A static Holstein distortion of the infinite-U Hubbard model on the staggered dimer ladder at n = 1/4

Spin-½ electrons move on an infinite one-dimensional lattice with sites A, B, C and D in each cell, and the operators c are projected so that no site is doubly occupied. Each cell's bonds, with the far end's cell offset in brackets, are of three types:
  α (strong legs): A–B, D–C(1), with t = 1
  β (weak legs): C–D, B–A(1), with t = 0.5
  γ (rungs): A–C, B–D, with t = 1
Each site has three bonds.

  H = −Σ_bonds t T_ij,

with T_ij = Σ_σ (c†_iσ c_jσ + h.c.) and n_i = n_i↑ + n_i↓. There are n = 1/4 electrons per site, or 1 per cell, and e is the ground-state energy per site. A static distortion adds u n_i to H on A and D, and subtracts it on B and C, at an elastic cost Ku² per site, with |u| ≤ 4. For which K does the minimum of Φ = e(u) + Ku² provably lie at u ≠ 0, and where?

Bounds on e, Φ and |u| are rounded outwards (lower ones down, upper ones up), and the limits on K down. Gaps come from the printed numbers.

Lower bounds come from Anderson's argument. In a symmetry-averaged state equivalent terms have equal means, so one cell of H − μ Σ n_i has the same mean as any cluster operator h with the same total coefficient for each type of term. That mean is at least the lowest level of h over all particle numbers. All sites are equivalent. At u ≠ 0 only the symmetries that keep the distortion count, so some types split. The coefficients are optimized on the sites A0 B0 C0 D0 C1, and then on A0 B0 C0 D0 A1 B1 C1 D1 C2, there with T_ij and S_i·S_j allowed on further pairs (S_i the spin at i), in 3 s a point. Sites are named by position, so B1 is site B of cell 1. Upper bounds are from matrix-product states of bond dimension up to 56. The gap between the two is given relative to the energy 0.5247 that the undistorted trial state gains over uncorrelated sites, filled at random. At u = 0 these have energy 0.

At u = 0, with sites numbered from 1 as listed, the coefficients on five sites, at μ = −1.47, round to
  h = −0.84 T_12 − 1.16 T_45 − T_34 − 0.71 T_13 − 1.29 T_24 + 0.84 n_1 + 1.26 n_2 + 0.89 n_3 + 2.35 n_4 + 0.54 n_5.
With 0, 1, 2, … electrons the lowest levels are about 0.00, −0.833, −0.835, 0.04, 2.00, 5.88. The proved minimum gives e ≥ [−0.8353 − 1.47]/4 ≥ −0.5764. A separate certificate, not shown, has less rounded coefficients, and its own minimum over all particle numbers gives −0.5760.

At u = 2, the coefficients on five sites, at μ = −2.5, round to
  h = −0.47 T_12 − 1.53 T_45 − T_34 − 0.44 T_13 − 1.56 T_24 + 1.54 n_1 + 7.46 n_4 + 0.45 n_2 + 0.24 n_3 + 0.31 n_5.
The levels are about 0.00, −0.504, −0.507, −0.02, 1.80, 10.00. The proved minimum gives e ≥ [−0.5071 − 2.5]/4 ≥ −0.7518. A separate certificate with less rounded coefficients gives −0.7514.

The table's other lower bounds, including all those on 9 sites, come from separate certificates that are not shown. Unless stated otherwise, what follows uses the better lower bound in each row.
u | lower bound, 5 sites | lower bound, 9 sites | upper bound | gap
0 | −0.5760 | −0.5443 | −0.5247 | 3.7%
0.25 | −0.5770 | −0.5472 | – | –
0.5 | −0.5841 | −0.5572 | −0.5396 | 3.4%
1 | −0.6187 | −0.5969 | −0.5820 | 2.8%
1.5 | −0.6763 | −0.6587 | −0.6463 | 2.4%
2 | −0.7514 | −0.7367 | −0.7264 | 2.0%
2.5 | −0.8389 | −0.8265 | −0.8178 | 1.7%
3 | −0.9353 | −0.9246 | −0.9171 | 1.4%
4 | −1.1451 | −1.1368 | – | –

The lattice distorts if some trial state has Φ below the lower bound at u = 0:
  u = 0.5: −0.5396 is too high
  u = 1: (−0.5443 + 0.5820)/1² proves it for K < 0.037
  u = 1.5: (−0.5443 + 0.6463)/1.5² proves it for K < 0.045
  u = 2: (−0.5443 + 0.7264)/2² proves it for K < 0.045
  u = 2.5: (−0.5443 + 0.8178)/2.5² proves it for K < 0.043
  u = 3: (−0.5443 + 0.9171)/3² proves it for K < 0.041
So u ≠ 0 for every K < 0.045. The bound from five sites would reach K < 0.038. If the trial energy at u = 0 were exact, the limit would be 0.059.

A symmetry reverses u, and e is concave in u since H is linear in it. So between grid points e lies above the chords of the lower bounds. At K = 0.036 the best trial state has Φ ≤ −0.9171 + 0.036 × 3² ≤ −0.5931.
range of u | slope of the chord | Φ is at least | verdict
0 to 0.25 | −0.0116 | −0.5453 | excluded
0.25 to 0.5 | −0.04 | −0.5482 | excluded
0.5 to 1 | −0.0794 | −0.5609 | excluded
1 to 1.5 | −0.1236 | −0.5777 | excluded
1.5 to 2 | −0.156 | −0.5927 | excluded
2 to 2.5 | −0.1796 | −0.6016 | possible
2.5 to 3 | −0.1962 | −0.6034 | possible
3 to 4 | −0.2122 | −0.6006 | possible
Solving for the crossings, and rounding outwards, leaves 2.01 ≤ |u| ≤ 3.41.

At K = 0.025, u = 3 gives Φ ≤ −0.6921, which leaves 2.84 ≤ |u| ≤ 4. At K = 0.07, u = 0 gives Φ ≤ −0.5247, which leaves |u| ≤ 1.1. At K = 0.2, u = 0 gives Φ ≤ −0.5247, which leaves |u| ≤ 0.37.